Bounds from closed walks for the mass-imbalanced Hubbard model on a chain with four-rings and five sites per cell at n = 1

Spin-½ electrons move on an infinite one-dimensional lattice with sites A, B, C, D and E in each cell. Each cell's bonds, with the far end's cell offset in brackets, are of three types:
  α: A–D, with t↑ = 1, t↓ = 0.6
  β: B–C, C–E, C–B(1), C–E(1), with t↑ = 1, t↓ = 0.6
  γ: C–D, with t↑ = 1.5, t↓ = 0.9
Coordination numbers are 1 for A, 2 for B, D and E, and 5 for C.

  H = Σ_bonds [−t↑ T↑_ij − t↓ T↓_ij] + Σ_sites U d_i,

with T↑_ij = c†_i↑ c_j↑ + h.c., T↓_ij = c†_i↓ c_j↓ + h.c., n_i = n_i↑ + n_i↓ and d_i = n_i↑ n_i↓. Here U = 5. There is n = 1 electron per site, with any magnetization, and e is the ground-state energy per site. What do closed walks prove about e and ⟨d⟩?

Bounds are rounded outwards (lower ones down, upper ones up). Gaps come from the printed bounds, as does the percentage after “at least”, which is rounded down.

The Langer–Mattis bound. The lattice is bipartite, with A and C on one side and B, D and E on the other, so averaging over particle–hole conjugation makes every ⟨n_iσ⟩ = ½. Then b_iσ = (2n_i,−σ − 1)c_iσ has {b, b†} = 1 and ⟨{c, b†}⟩ = 0, so c and b obey Pauli's principle as two orbitals would. Since d = (c†b + b†c)/4 + n_σ/2, H is quadratic in them apart from U/4 per site, and a level ε of the spin-up hopping matrix gives the block [[ε, 25/32], [25/32, 0]] for spin up and 0.6 times that for spin down, with U shared in the ratio of the hoppings. Filling the negative levels gives
  e ≥ 1.25 − avg √(0.64ε² + 1.5625),
where avg is the mean over that matrix's spectrum. The Fermi sea of the mean hopping in a staggered magnetic field ±Δ has ⟨d_i⟩ = ¼ − m_i², m_i being its staggered shift of ⟨n_i↑⟩. With |U|m² ≥ 2Δm − Δ²/|U|,
  e ≤ 1.25 + Δ²/5 − avg √(0.64ε² + Δ²).

At wave number k the levels solve ε⁵ − (7.25 + 4 cos k)ε³ + (4 + 4 cos k)ε = 0. Let w count the walks of j steps to each site, weighted by the product of their t. Then Σw², averaged over the start, is M_2j = avg ε^2j.
  From A, by j:
    1: 1 on D. Σw² = 1.
    2: 1.5 on C; 1 on A. Σw² = 3.25.
    3: 3.25 on D; 1.5 on B, E, B(1), E(1). Σw² = 19.5625.
    4: 10.875 on C; 3.25 on A; 3 on C(−1), C(1). Σw² ≈ 146.83.
    5: 19.5625 on D; 13.875 on B, E, B(1), E(1); 4.5 on D(−1), D(1); 3 on B(−1), E(−1), B(2), E(2). Σw² ≈ 1229.3.
  From B (and likewise E), by j:
    1: 1 on C(−1), C. Σw² = 2.
    2: 2 on B, E; 1.5 on D(−1), D; 1 on B(−1), E(−1), B(1), E(1). Σw² = 16.5.
    3: 8.25 on C(−1), C; 2 on C(−2), C(1); 1.5 on A(−1), A. Σw² = 148.625.
    4: 16.5 on B, E; 13.875 on D(−1), D; 10.25 on B(−1), E(−1), B(1), E(1); 3 on D(−2), D(1); 2 on B(−2), E(−2), B(2), E(2). Σw² ≈ 1383.8.
    5: 74.3125 on C(−1), C; 29 on C(−2), C(1); 13.875 on A(−1), A; 4 on C(−3), C(2); 3 on A(−2), A(1). Σw² ≈ 13162.
  From C, by j:
    1: 1.5 on D; 1 on B, E, B(1), E(1). Σw² = 6.25.
    2: 6.25 on C; 2 on C(−1), C(1); 1.5 on A. Σw² = 49.3125.
    3: 10.875 on D; 8.25 on B, E, B(1), E(1); 3 on D(−1), D(1); 2 on B(−1), E(−1), B(2), E(2). Σw² ≈ 424.52.
    4: 49.3125 on C; 25 on C(−1), C(1); 10.875 on A; 4 on C(−2), C(2); 3 on A(−1), A(1). Σw² ≈ 3850.0.
  From D, by j:
    1: 1.5 on C; 1 on A. Σw² = 3.25.
    2: 3.25 on D; 1.5 on B, E, B(1), E(1). Σw² = 19.5625.
    3: 10.875 on C; 3.25 on A; 3 on C(−1), C(1). Σw² ≈ 146.83.
    4: 19.5625 on D; 13.875 on B, E, B(1), E(1); 4.5 on D(−1), D(1); 3 on B(−1), E(−1), B(2), E(2). Σw² ≈ 1229.3.
Carried on to j = 6, this gives M_2 = (1 + 2 × 2 + 6.25 + 3.25)/5 = 2.9, M_4 = (3.25 + 2 × 16.5 + 49.3125 + 19.5625)/5 = 21.025, M_6 = 177.63125, M_8 ≈ 1598.7, M_10 ≈ 14919 and M_12 ≈ 142440. Numbers marked ≈ are rounded from exact fractions, which the later steps use.

In x = ε², the square root has negative even derivatives and positive odd ones. So Gauss's quadrature overestimates its mean, and Radau's, with an extra node at x = 0, underestimates it.
  One Gauss node, at M_2: e ≥ 1.25 − √(0.64 × 2.9 + 1.5625) ≥ −0.5990.
  One Radau node, at M_4/M_2 = 7.25 with weight M_2²/M_4 = 0.4, and Δ = 2.2: 1.25 + 0.968 − (0.6) × 2.2 − (0.4)√(0.64 × 7.25 + 4.84) gives e ≤ −0.3335.
More nodes are zeros of the orthogonal polynomials P_(j+1) = εP_j − a_j P_(j−1), with a_j = 2.9, 4.35, 1680/841, 327401/105966, ≈2.6083, ≈2.0468. An equation with ≈ has rounded coefficients, and the nodes solve the exact one. Each sum is of weight × square root, and its bound is certified from unrounded values.
  Gauss, to M_6: 3364x² − 31109x + 19488 = 0 at 0.67583 and 8.57179; 0.71832 × 1.41246 + 0.28168 × 2.65489 ≈ 1.76243, so e ≥ −0.5125.
  Radau, to M_8, Δ = 2.2: 14616x² − 180322x + 412073 = 0 at 3.02875 and 9.30855; 0.47671 × 2.20000 + 0.31387 × 2.60354 + 0.20942 × 3.28595 ≈ 2.55408, so e ≤ −0.3360.
  Gauss, to M_10: x³ − 14.946x² + 52.313x − 15.11 ≈ 0 at 0.31692, 4.90145 and 9.72718; 0.60914 × 1.32866 + 0.22691 × 2.16782 + 0.16395 × 2.79068 ≈ 1.75877, so e ≥ −0.5088.
  Radau, to M_12, Δ = 2.2: x³ − 16.992x² + 77.565x − 72.816 ≈ 0 at 1.26152, 5.82970 and 9.90114; 0.37779 × 2.20000 + 0.28682 × 2.37642 + 0.19221 × 2.92763 + 0.14318 × 3.34316 ≈ 2.55414, so e ≤ −0.3361.
Walks of 16, 24 or 32 steps give −0.5086 ≤ e ≤ −0.3361, in <0.1 s. By Radau's rule the lower formula is at most −0.5085.

Anderson's bound instead spreads one cell of H − μN over equivalent terms of an operator h on the sites A0 C0 D0 B1 C1 E1, numbered from 1, and takes its lowest level over all particle numbers. Sites are named by position, so B1 is site B of cell 1. The best weights, at μ = 2.5, round to
  h = −0.6 T↓_13 − 1.62(T↓_24 + T↓_26)/2 − 0.78(T↓_45 + T↓_56)/2 − 0.9 T↓_23 − T↑_13 − 2.72(T↑_24 + T↑_26)/2 − 1.28(T↑_45 + T↑_56)/2 − 1.5 T↑_23 + 5 d_1 + 10(d_4 + d_6)/2 + 5.44 d_2 − 0.44 d_5 + 5 d_3 − 2.5 n_1 − 5(n_4 + n_6)/2 − 2.72 n_2 + 0.22 n_5 − 2.5 n_3.
With 0, 1, 2, … electrons the lowest levels are about 0.00, −5.17, −8.49, −11.43, −13.45, −14.966, −14.963, −14.966, −13.45, −11.43, −8.49, −5.17, 0.00. The proved minimum gives e ≥ [−14.9657 + 2.5 × 5]/5 ≥ −0.4932. A separate certificate, not shown, has less rounded coefficients, and its own minimum over all particle numbers gives −0.4928.
Below, U varies, and the best bounds' gap is relative to |upper bound|.
U | Langer–Mattis | cluster | upper bound | gap
1.25 | −0.8270 | −0.9011 | −0.7487 | 10%
2.5 | −0.6887 | −0.7225 | −0.5487 | 26%
5 | −0.5086 | −0.4928 | −0.3361 | 47%
10 | −0.3217 | −0.2858 | −0.1805 | 58%
20 | −0.1779 | −0.1507 | −0.0921 | 64%
The cluster is better at U = 5, 10 and 20. At large U the two formulas tend to −3.712/|U| and −1.856/|U|.

At U = 5, a matrix-product state of bond dimension 100 improves the upper bound to −0.4016, so at least 37% of the gap between the two 32-step bounds lies on the upper side. Thus −0.4928 ≤ e ≤ −0.4016. The lower bound comes from the separate certificate for the cluster. Since e is concave in U with slope ⟨d⟩, the chord to U = 10 gives ⟨d⟩ ≥ (−0.2858 + 0.4016)/5 ≥ 0.023, and that to U = 1.25 gives ⟨d⟩ ≤ (−0.4016 + 0.8270)/3.75 ≤ 0.114. Uncertified, the lower formula's slope is 0.055, and the best trial state has 0.059.